Conditions for an energy difference from 2-RDM bounds: one C=C bond and one C–S σ bond of ethenethiol with its H4–C1–C2–S dihedral at 88°

Ethenethiol (C₂H₄S, SMILES C=CS, with its heavy atoms numbered from the left), turned about its C1–C2 bond so that the dihedral H4–C1–C2–S is 88° (from 0°). Bond lengths in Å: C1–C2 1.32; C2–S 1.75. We keep 6 electrons in 6 atom-centred combinations of RHF/def2-SVP orbitals, and freeze the other 26. They are 1 = sp(C1→C2), 2 = sp(C2→C1), 3 = sp(C2→S), 4 = sp(S→C2), 5 = p(C1), 6 = p(C2).

H = Σ h_pq E_pq + ½ Σ (pq|rs)(E_pq E_rs − δ_qr E_ps), where E_pq = a_p†a_q + b_p†b_q, and a and b annihilate up and down electrons. Our bounds are for this finite model, defined by these rounded integrals, with h_pq = h_qp, (pq|rs) = (qp|rs) = (rs|pq) and all others zero. Repulsion integrals under 5 were replaced by their mean field. All energies are in millihartree.
h11 = −2569, h22 = −2849, h33 = −2775, h44 = −2002, h55 = −2172, h66 = −2448, h12 = −658, h13 = −22, h14 = −68, h15 = 24, h16 = −14, h23 = −88, h24 = −70, h25 = 9, h26 = 26, h34 = −392, h35 = 75, h36 = 68, h45 = −8, h46 = 91, h56 = −42
(11|11) = 839, (11|22) = 562, (11|33) = 395, (11|44) = 239, (11|55) = 587, (11|66) = 405, (22|22) = 853, (22|33) = 632, (22|44) = 320, (22|55) = 403, (22|66) = 606, (33|33) = 781, (33|44) = 427, (33|55) = 313, (33|66) = 571, (44|44) = 591, (44|55) = 217, (44|66) = 337, (55|55) = 548, (55|66) = 324, (66|66) = 572
(12|12) = 17, (13|13) = 9, (15|15) = 69, (23|23) = 57, (24|24) = 5, (25|25) = 5, (26|26) = 73, (34|34) = 18, (36|36) = 51, (56|56) = 5
(11|12) = 25, (11|13) = −38, (11|16) = 8, (11|24) = 18, (11|35) = −11, (11|45) = −5, (11|56) = −6, (22|12) = 26, (22|24) = 27, (22|25) = −5, (22|34) = −9, (22|36) = −16, (22|56) = −6, (33|12) = −5, (33|13) = 30, (33|23) = 21, (33|24) = 6, (33|25) = −9, (33|34) = 25, (33|35) = 19, (33|36) = −19, (33|56) = −16, (44|13) = 17, (44|15) = −9, (44|23) = 12, (44|24) = −17, (44|25) = −6, (44|26) = −9, (44|34) = 35, (44|35) = 9, (44|36) = −20, (44|46) = −5, (44|56) = −13, (55|13) = −24, (55|16) = 5, (55|24) = 12, (55|35) = −6, (55|45) = −6, (55|56) = −6, (66|13) = 12, (66|24) = 13, (66|26) = −7, (66|35) = 6, (66|36) = −21, (66|56) = −12
(13|15) = −6, (15|23) = −14, (15|25) = 6, (15|26) = 16, (15|35) = −5, (23|24) = −8, (23|25) = −8, (23|34) = 6, (25|26) = 5, (26|36) = 28

Let Δ be the energy of the lowest triplet with 6 electrons less that of the lowest singlet with 6, which is a spin gap within these orbitals. The difference of two lower bounds only estimates Δ. A rigorous window takes each lower bound against the other state's upper bound, so its width is the sum of the two gaps. Which conditions narrow it? The variational 2-RDM (two-electron reduced density matrix) lower bound, or bootstrap, is a semidefinite program. Its unknowns are the one- and two-body moments (expectation values), and it minimizes ⟨H⟩ under conditions that the true state meets. The moments that it finds, the minimizer, need not be those of any state. They can be taken real, and averaged over spin rotations. For an open shell, averaging over rotations makes the program smaller but the bound weaker. We start with the sum rules ⟨N⟩ = 6, ⟨E_pq N⟩ = 6⟨E_pq⟩ and ⟨S²⟩ = 0 for the singlet, or ⟨N⟩ = 6, ⟨E_pq N⟩ = 6⟨E_pq⟩ and ⟨S²⟩ = 2 for the triplet, and with ⟨O†O⟩ ≥ 0 for every O that removes two electrons (the P condition), adds two (Q) or moves one (G). At each step we try further conditions, going on to larger ones, up to a limit, if none gains much. We shortlist them by their results, and from that list keep for both states the cheapest that narrows the window at least two thirds as much as the best. Where a cost differs between the states we give the larger.

For orbital 1, say, α1 = a1†a1, β1 = b1†b1, α1′ = 1 − α1, n1 = E11, S1 is its spin, and s1 projects on single occupation. Numbers are computed in floating point unless they are called proved. Proved bounds are rounded outwards. Unproved energies and gains can be off by 1 in their last digit, as we round them so that they add up. Working uses the printed numbers, an expectation value given without working uses the unrounded moments, and a 0 may be a small number rounded.

The upper bounds come from trial states. Their main configurations are given as the number of electrons in each orbital, with their weights rounded down.
With 6 electrons, the lowest singlet eigenvector is at −10487.485, with 111111 21.7%, 201111 8.7%, 110211 8.4%, 111120 8.4%, 021111 8.4%, 112011 6.6%.
With 6 electrons, the lowest triplet eigenvector is at −10404.012, with 111111 28.1%, 201111 11.5%, 021111 10.9%, 110211 10.4%, 112011 9.0%, 020211 4.5%.
They put Δ at 83.473.

Step 1. P, Q and G leave gaps of 5.321 and 9.417. So the difference of the two lower bounds has an error of −4.096, and the window on Δ has width 14.738.

We look at the singlet. We show a few of the moments, rounded, in units of 10⁻⁴. We mostly pick ones that differ a lot from the trial state's, or that a test below depends on.
moment | meaning | trial state | minimizer
S3·S4 | spin correlation of sp(C2→S) and sp(S→C2) | −4316 | −4390
S3·S5 | spin correlation of sp(C2→S) and p(C1) | −288 | −373
S3·S6 | spin correlation of sp(C2→S) and p(C2) | 219 | 294
S4·S5 | spin correlation of sp(S→C2) and p(C1) | 214 | 278
S4·S6 | spin correlation of sp(S→C2) and p(C2) | −303 | −383
E32 | an electron from sp(C2→C1) to sp(C2→S) | −123 | −115
E53 | an electron from sp(C2→S) to p(C1) | −490 | −515
Against the trial state, the minimizer changes the terms of H that move no electrons by −8.49. Among the others, it saves most on moving an electron from sp(C2→C1) to sp(C2→S) (−0.86), then an electron from sp(C2→S) to p(C1) (−0.52), then two electrons from sp(C2→C1) and sp(C2→S) to p(C2) (−0.48).

To find the numbered tests, we scan thousands of simple inequalities at the minimizer, and pick a few that it breaks, favouring short ones with a large estimated gain.

(1) X = α3 + α4 + α5 − 1 takes integer values, so X(X − 1) ≥ 0.
⟨½X(X − 1)⟩ = ⟨1 − α3 − α4 − α5 + α3α4 + α3α5 + α4α5⟩ = 10000 − 4865 − 5165 − 6022 + 62 + 2846 + 3140 = −4, which is impossible. The trial state gives 2.5. Mixing in 4/6.5 ≈ 62% of the trial state would repair it, so alone it can close at most that much of the gap.

We look at the triplet.
moment | meaning | trial state | minimizer
S1·S2 | spin correlation of sp(C1→C2) and sp(C2→C1) | −4136 | −4233
S1·S5 | spin correlation of sp(C1→C2) and p(C1) | 138 | 301
S2·S5 | spin correlation of sp(C2→C1) and p(C1) | −134 | −275
S2·S6 | spin correlation of sp(C2→C1) and p(C2) | 179 | 315
E65 | an electron from p(C1) to p(C2) | 779 | 919
Against the trial state, the minimizer changes the terms of H that move no electrons by −13.97. Among the others, it saves most on moving an electron from p(C1) to p(C2) (−2.66), then an electron from sp(C2→C1) to sp(C2→S) (−1.18), then an electron from sp(C2→S) to p(C1) (−0.99).

Erdahl's T2 condition is ⟨O†O + OO†⟩ ≥ 0 for any sum O of products of a creator followed by two annihilators. The three-body terms cancel.
(2) This tests the spins and occupations of sp(C1→C2), sp(C2→C1) and p(C1) with the T2 operators u = a5†a1a2 and v = b5†b1a2, writing (u,v) for ⟨u†v + vu†⟩.
(u,u) = ⟨α1α2α5′ + α1′α2′α5⟩ = ⟨α5 + α1α2 − α1α5 − α2α5⟩ = 4895 + 1 − 2533 − 2367 = −4, which is already impossible
(v,v) = ⟨β1α2β5′ + β1′α2′β5⟩ = ⟨β5 + β1α2 − β1β5 − α2β5⟩ = 4895 + 2823 − 2533 − 2551 = 2634
(u,v) = ⟨a1†b5†b1a5⟩ = −201
For O = 13u + v, (O,O) = 169(−4) + 2634 + 26(−201) = −3268, which is impossible. The trial state gives 2059.

T1 is like T2, but for products of three annihilators.
(3) This tests the spins and occupations of sp(C1→C2), sp(C2→C1) and p(C1) with the T1 operators u = a1a2b5 and v = b1a2a5.
(u,u) = ⟨α1α2β5 + α1′α2′β5′⟩ = ⟨1 − α1 − α2 − β5 + α1α2 + α1β5 + α2β5⟩ = 10000 − 5051 − 4945 − 4895 + 1 + 2333 + 2551 = −6, which is already impossible
(v,v) = ⟨β1α2α5 + β1′α2′α5′⟩ = ⟨1 − β1 − α2 − α5 + β1α2 + β1α5 + α2α5⟩ = 10000 − 5051 − 4945 − 4895 + 2823 + 2333 + 2367 = 2632
(u,v) = ⟨−a1†b5†b1a5⟩ = 201
For O = 12u − v, (O,O) = 144(−6) + 2632 − 24(201) = −3056, which is impossible. The trial state gives 1744. So alone it can close at most 3056/4800 ≈ 64% of the gap.

Braces limit O to some orbitals. Three sets in braces give the orbitals for each of O's three factors. We can ask that a few orbitals have a positive reduced density matrix, with only the electron numbers and spins that the other orbitals can complete. Its higher moments are new unknowns, shared with any other condition on those orbitals.
A condition's cost is its number of Lagrange multipliers: one for an equation or inequality, and r(r + 1)/2 for each spin block with r rows, which makes 2034 for P, Q and G. Its gain is the rise in the bound when we add it and solve again.
To search for good orbitals for a type of condition, we estimate the gains of many choices for one state, solve with up to three of the most promising, and list the best for that state. Other candidates may just take the orbitals of a numbered test. In all we solve with 15 conditions, and list 9.
condition | cost | singlet's gain | triplet's gain | error | width
(1) alone | 1 | 0.086 | 0.000 | −4.182 | 14.652
(3) alone | 1 | 0.000 | 0.612 | −3.484 | 14.126
(1) for every choice of orbitals | 20 | 0.237 | 0.000 | −4.333 | 14.501
T2 on {1,2} | 39 | 0.000 | 0.000 | −4.096 | 14.738
density matrix of {1,2,6} | 105 | 0.386 | 1.429 | −3.053 | 12.923
density matrix of {1,2,5} | 105 | 0.429 | 1.205 | −3.320 | 13.104
T1 on {1}{2,3,5}{3,5,6} | 126 | 0.604 | 1.965 | −2.735 | 12.169
density matrices of {1,2,3}, {1,2,5} and {1,2,6} | 315 | 0.706 | 2.390 | −2.412 | 11.642
T2 on {1,2,5,6}†{2}{1,5,6} | 378 | 0.265 | 1.712 | −2.649 | 12.761
We keep T1 on {1}{2,3,5}{3,5,6}, and the gaps become 4.717 and 7.452.

Step 2. The triplet has the larger gap.
moment | meaning | trial state | minimizer
s1 | sp(C1→C2) singly occupied | 5550 | 5582
S1·S5 | spin correlation of sp(C1→C2) and p(C1) | 138 | 257
S2·S5 | spin correlation of sp(C2→C1) and p(C1) | −134 | −274
E65 | an electron from p(C1) to p(C2) | 779 | 886
E21n2 | an electron from sp(C1→C2) to sp(C2→C1), times electrons in sp(C2→C1) | 4878 | 4856

The negative eigenvalues of the whole T1 matrix, over spin orbitals, add up to −1083 in those units, with most weight on products of the orbitals 346 (10%), 345 (10%), 134 (5%) and 234 (4%). Those of T2 add up to −4118, led by 5†34 (3%), 6†34 (3%), 3†34 (2%) and 4†34 (2%).

(4) This tests the amplitude for moving an electron from sp(C1→C2) to sp(C2→C1) with the T1 operators u = a1b1a2, v = a1a2b2 and w = a2a6b6.
(u,u) = ⟨α1β1α2 + α1′β1′α2′⟩ = ⟨1 − α1 − β1 − α2 + α1β1 + α1α2 + β1α2⟩ = 4
(v,v) = ⟨α1α2β2 + α1′α2′β2′⟩ = ⟨1 − α1 − α2 − β2 + α1α2 + α1β2 + α2β2⟩ = 4
(w,w) = ⟨α2α6β6 + α2′α6′β6′⟩ = ⟨1 − α2 − α6 − β6 + α2α6 + α2β6 + α6β6⟩ = 450
(u,v) = ⟨b2†b1 − b2†b1α1 − b2†b1α2⟩ = 12
(u,w) = ⟨a6†b6†b1a1⟩ = −24
(v,w) = ⟨−a6†b6†b2a1⟩ = 25
For O = 8u − 8v + w, (O,O) = 64(4) + 64(4) + 450 − 128(12) + 16(−24) − 16(25) = −1358, which is impossible. The trial state gives 675.

T2′ extends T2 by letting each of its two squares add its own single annihilators, on any of the same orbitals, to O. Doublet or quartet limits O to that spin.
We solve with 19 conditions, and list 9.
condition | cost | singlet's gain | triplet's gain | error | width
(4) with any coefficients | 6 | 0.000 | 0.118 | −2.617 | 12.051
T1 on {1,2,6} | 37 | 0.008 | 0.145 | −2.598 | 12.016
T2 on {1,2} | 39 | 0.000 | 0.000 | −2.735 | 12.169
density matrix of {3,4,6} | 105 | 0.422 | 1.073 | −2.084 | 10.674
quartet T2 on {1,2,3,5} | 300 | 0.046 | 0.266 | −2.515 | 11.857
density matrices of {1,2,3}, {1,2,5}, {1,2,6} and {3,4,6} | 420 | 0.763 | 1.680 | −1.818 | 9.726
T2′ on {1,2,5} | 606 | 0.029 | 0.213 | −2.551 | 11.927
T1 on {2,3,4,5,6} | 875 | 1.358 | 3.291 | −0.802 | 7.520
T2 on {2,3,4,5,6}†{3,6}{4,5} | 1030 | 0.551 | 1.328 | −1.958 | 10.290
We keep T1 on {2,3,4,5,6}, and the gaps become 3.359 and 4.161.

Step 3. The triplet has the larger gap.
moment | meaning | trial state | minimizer
s1 | sp(C1→C2) singly occupied | 5550 | 5584
S1·S6 | spin correlation of sp(C1→C2) and p(C2) | −182 | −267
S2·S5 | spin correlation of sp(C2→C1) and p(C1) | −134 | −219
E53 | an electron from sp(C2→S) to p(C1) | −2153 | −2225
E21n2 | an electron from sp(C1→C2) to sp(C2→C1), times electrons in sp(C2→C1) | 4878 | 4859

(5) This tests the amplitude for moving an electron from sp(C1→C2) to sp(C2→C1) with the T1 operators u = a1b1a2, v = a1a2b2 and w = a1a5b5.
(u,u) = ⟨α1β1α2 + α1′β1′α2′⟩ = ⟨1 − α1 − β1 − α2 + α1β1 + α1α2 + β1α2⟩ = 4
(v,v) = ⟨α1α2β2 + α1′α2′β2′⟩ = ⟨1 − α1 − α2 − β2 + α1α2 + α1β2 + α2β2⟩ = 4
(w,w) = ⟨α1α5β5 + α1′α5′β5′⟩ = ⟨1 − α1 − α5 − β5 + α1α5 + α1β5 + α5β5⟩ = 214
(u,v) = ⟨b2†b1 − b2†b1α1 − b2†b1α2⟩ = 11
(u,w) = ⟨−a5†b5†b1a2⟩ = −24
(v,w) = ⟨a5†b5†b2a2⟩ = −4
For O = 10u − 9v + w, (O,O) = 100(4) + 81(4) + 214 − 180(11) + 20(−24) − 18(−4) = −1450, which is impossible. The trial state gives 613. So alone it can close at most 1450/2063 ≈ 70% of the gap.

We solve with 12 conditions, and list 7.
condition | cost | singlet's gain | triplet's gain | error | width
(5) alone | 1 | 0.000 | 0.046 | −0.756 | 7.474
T1 on {1,2,5} | 37 | 0.000 | 0.085 | −0.717 | 7.435
quartet T2 on {1,2,5,6} | 300 | 0.385 | 0.263 | −0.924 | 6.872
density matrices of {1,2,3}, {1,2,5}, {1,2,6} and {3,4,6} | 420 | 0.427 | 0.428 | −0.801 | 6.665
density matrices of {1,2,3}, {1,2,4}, {1,2,5} and {1,2,6} | 420 | 0.459 | 0.612 | −0.649 | 6.449
density matrix of {1,2,5,6} | 860 | 0.798 | 1.422 | −0.178 | 5.300
T2 on {1,3,4,5,6}†{1,2}{1,2,4} | 940 | 0.184 | 0.450 | −0.536 | 6.886
We keep the density matrix of {1,2,5,6}, and the gaps become 2.561 and 2.739.

Step 4. The triplet has the larger gap.
moment | meaning | trial state | minimizer
S2·S3 | spin correlation of sp(C2→C1) and sp(C2→S) | 70 | 95
S2·S5 | spin correlation of sp(C2→C1) and p(C1) | −134 | −154
S3·S5 | spin correlation of sp(C2→S) and p(C1) | −31 | −62
S4·S5 | spin correlation of sp(S→C2) and p(C1) | 294 | 324
E53 | an electron from sp(C2→S) to p(C1) | −2153 | −2208

We solve with 20 conditions, and list 10.
condition | cost | singlet's gain | triplet's gain | error | width
density matrix of {1,2,3} | 105 | 0.054 | 0.060 | −0.172 | 5.186
T1 on {2}{1,2,4}{1,3,4,5,6} | 259 | 0.055 | 0.210 | −0.023 | 5.035
T2 on {1,2,4} | 423 | 0.000 | 0.014 | −0.164 | 5.286
density matrix of {1,2,3,4} | 860 | 0.765 | 0.554 | −0.389 | 3.981
T1 on {1,2,3,4,5} | 875 | 0.397 | 0.455 | −0.120 | 4.448
T2 on {1,2,3,5,6}†{3,4}{3,4,5} | 940 | 0.089 | 0.000 | −0.267 | 5.211
quartet T2 on {1,2,3,4,5,6}†{1,3,4,6}{2,3,4,6} | 1830 | 0.722 | 0.010 | −0.890 | 4.568
T2′ on {1,2,3,4,6}†{2,5}{1,4,5} | 2603 | 0.042 | 0.141 | −0.079 | 5.117
all of T1 | 2695 | 1.719 | 1.460 | −0.437 | 2.121
quartet T2 | 4095 | 1.453 | 0.068 | −1.563 | 3.779
We keep all of T1, and the gaps become 0.842 and 1.279. The window is narrower, but the two errors cancel less well than before.

In one more step we find no promising test that differs much from the earlier ones. We solve with 4 conditions, but the one that we would keep narrows the window by only 7%. We stop without it.

For comparison, P, Q and G would leave 0.855 and 1.778 with all of T1 at a cost of 2695, or 0.083 and 0.426 with all of T2′ at a cost of 30201.

For the member of the multiplet with Sz = S, which S₊ annihilates, instead of the average over rotations, P, Q and G alone would cost 5772 and leave an energy gap of 1.355 for the triplet.

For the conditions that we kept, the Lagrange multipliers write H as a constant plus terms with nonnegative expectation values (a sum-of-squares certificate, too long to print). Rounding them and the trial states, checking in exact arithmetic and rounding the result outwards proves −10488.328 ≤ E(singlet) ≤ −10487.485 and −10405.291 ≤ E(triplet) ≤ −10404.011.
So 82.194 ≤ Δ ≤ 84.317.